The vorticity at which a superconducting ring nucleates in a uniform field

The linearized Ginzburg–Landau operator H = (−i∇ − A)² acts on the continuum ring 2/3 < r < 1, with ∂ψ/∂r = 0 at r = 2/3 and ∂ψ/∂r = −½ψ at r = 1. The field is B = 10, in the hole too, plus a line of 0.25 flux quanta at the centre, so A_φ = 0.25/r + 5r. Which angular factor e^(imφ) has the lowest level E, and what is E?

Bounds are rounded outwards (lower ones down, upper ones up). Gaps come from the printed numbers.

The enclosed flux is Φ = 0.25 + 5r² quanta, and sector m has the potential (m − Φ)²/r². Since 89/36 ≤ Φ ≤ 5.25, any m < 2 or m > 6 has a higher potential everywhere than the nearer of those two, and can't be lowest. Put r = 2/3 + (1/3)x and call the radial function f(x). For f > 0 obeying the boundary conditions, a sector's lowest level lies within the range of Hf/f (Barta). When its numerator and denominator are expanded in x^j(1 − x)^(n − j), with n the larger degree, Hf/f is a weighted mean of the ratios of their coefficients. Numerical solutions suggest separating the sectors at 3.

m = 4: Hf = [−(5184 + 5184x + 1296x²)f″ − (2592 + 1296x)f′ + (3025 − 8800x + 4200x² + 3200x³ + 400x⁴)f]/(576 + 576x + 144x²), with f′(1) = −(1/6)f(1) and f′(0) = 0.
  f = 70 + 9x² − 25x³ + 14x⁴ − 2x⁵, f′ = 18x − 75x² + 56x³ − 10x⁴,
  Hf/f = (118438 + 21632x + 375657x² − 447929x³ + 271126x⁴ − 140650x⁵ + 26400x⁷ − 800x⁸ − 800x⁹)/(40320 + 40320x + 15264x² − 9216x³ − 5040x⁴ + 3312x⁵ + 864x⁶ − 288x⁷).
The ratios are 118438/40320 ≈ 2.94, 1087574/403200 ≈ 2.70, 4812481/1789344 ≈ 2.69, 12736158/4613472 ≈ 2.76, 21606929/7598448 ≈ 2.84, 24081468/8276832 ≈ 2.91, 17498259/5958432 ≈ 2.94, 7933086/2734560 ≈ 2.90, 2026053/727056 ≈ 2.79, 223074/85536 ≈ 2.61, all below 3.

m = 2: Hf = [−(5184 + 5184x + 1296x²)f″ − (2592 + 1296x)f′ + (289 + 2720x + 7080x² + 3200x³ + 400x⁴)f]/(576 + 576x + 144x²).
  f = 7 − 2x² + x³, f′ = −4x + 3x²,
  Hf/f = (22759 + 19040x + 20470x² + 5585x³ − 8640x⁴ + 680x⁵ + 2400x⁶ + 400x⁷)/(4032 + 4032x − 144x² − 576x³ + 288x⁴ + 144x⁵).
The ratios are 22759/4032 ≈ 5.64, 178353/32256 ≈ 5.53, 612649/108720 ≈ 5.64, 1190100/200304 ≈ 5.94, 1395765/218304 ≈ 6.39, 976509/141264 ≈ 6.91, 376083/50544 ≈ 7.44, 62694/7776 ≈ 8.06, all above 3.

m = 3: Hf = [−(5184 + 5184x + 1296x²)f″ − (2592 + 1296x)f′ + (361 − 3040x + 5640x² + 3200x³ + 400x⁴)f]/(576 + 576x + 144x²).
  f = 34 − 5x² − 2x³ + 4x⁴ − x⁵, f′ = −10x − 6x² + 16x³ − 5x⁴,
  Hf/f = (64114 + 36608x + 44803x² − 40018x³ + 26620x⁴ − 7401x⁵ + 17200x⁶ + 6360x⁷ − 1600x⁸ − 400x⁹)/(19584 + 19584x + 2016x² − 4032x³ + 432x⁴ + 1440x⁵ − 144x⁷).
The ratios are 64114/19584 ≈ 3.27, 613634/195840 ≈ 3.13, 2645771/863712 ≈ 3.06, 6684203/2203488 ≈ 3.03, 10855787/3582864 ≈ 3.03, 11734458/3852144 ≈ 3.05, 8457165/2741760 ≈ 3.08, 3953475/1248048 ≈ 3.17, 1109619/330480 ≈ 3.36, 146286/38880 ≈ 3.76, all above 3.

m = 5: Hf = [−(5184 + 5184x + 1296x²)f″ − (2592 + 1296x)f′ + (8281 − 14560x + 2760x² + 3200x³ + 400x⁴)f]/(576 + 576x + 144x²).
  f = 6 + 2x² − 3x³ + x⁴, f′ = 4x − 9x² + 4x³,
  Hf/f = (28950 − 25152x + 77186x² − 72347x³ + 39145x⁴ − 16440x⁵ − 6040x⁶ + 2000x⁷ + 400x⁸)/(3456 + 3456x + 2016x² − 576x³ − 864x⁴ + 144x⁵ + 144x⁶).
The ratios are 28950/3456 ≈ 8.38, 206448/31104 ≈ 6.64, 711722/122976 ≈ 5.79, 1483777/277632 ≈ 5.34, 1981380/389376 ≈ 5.09, 1701270/345744 ≈ 4.92, 896238/189216 ≈ 4.74, 254097/58320 ≈ 4.36, 27702/7776 ≈ 3.56, all above 3.

m = 6: Hf = [−(5184 + 5184x + 1296x²)f″ − (2592 + 1296x)f′ + (16129 − 20320x + 1320x² + 3200x³ + 400x⁴)f]/(576 + 576x + 144x²).
  f = 6 + x² − x³, f′ = 2x − 3x²,
  Hf/f = (86406 − 106368x + 57745x² − 5585x³ + 24040x⁴ + 1880x⁵ − 2800x⁶ − 400x⁷)/(3456 + 3456x + 1440x² − 432x⁴ − 144x⁵).
The ratios are 86406/3456 ≈ 25.00, 498474/27648 ≈ 18.03, 1234063/94752 ≈ 13.02, 1711830/180000 ≈ 9.51, 1476000/204048 ≈ 7.23, 836946/137376 ≈ 6.09, 306099/50544 ≈ 6.06, 54918/7776 ≈ 7.06, all above 3.

So the ground state has m = 4. Polynomials fitted to flatten Hf/f about the numerical energies, checked exactly, for it and for m = 3, which lies about 0.393 higher:
degree | E ≥ | E ≤ | m = 3 level ≥ | ≤ | E's gap/splitting | seconds
3 | 1.6 | 5.4 | 2.6 | 4.6 | 9.7 | 0.01
4 | 2.54 | 3.09 | 3.03 | 3.38 | 1.4 | 0.02
6 | 2.800 | 2.814 | 3.19941 | 3.20020 | 0.036 | 0.02
8 | 2.80669 | 2.80726 | 3.19973 | 3.19987 | 0.0015 | 0.03
11 | 2.8069712 | 2.8069730 | 3.19980386 | 3.19980419 | 4.6e-6 | 0.05

The candidate sectors' lowest levels are about 6.486 (m = 2), 3.200 (m = 3), 2.807 (m = 4), 5.211 (m = 5) and 10.292 (m = 6). The commutator bound H ≥ B would claim 10, which is false here: it omits a boundary term.

The lowest sector as B is scaled, with the flux line fixed:
factor | m | lower | upper
0.3 | 1 | 1.8922 | 1.8923
0.55 | 2 | 2.0012 | 2.0013
0.85 | 3 | 2.3908 | 2.3909
1 | 4 | 2.8069 | 2.8070
1.1 | 4 | 2.8132 | 2.8133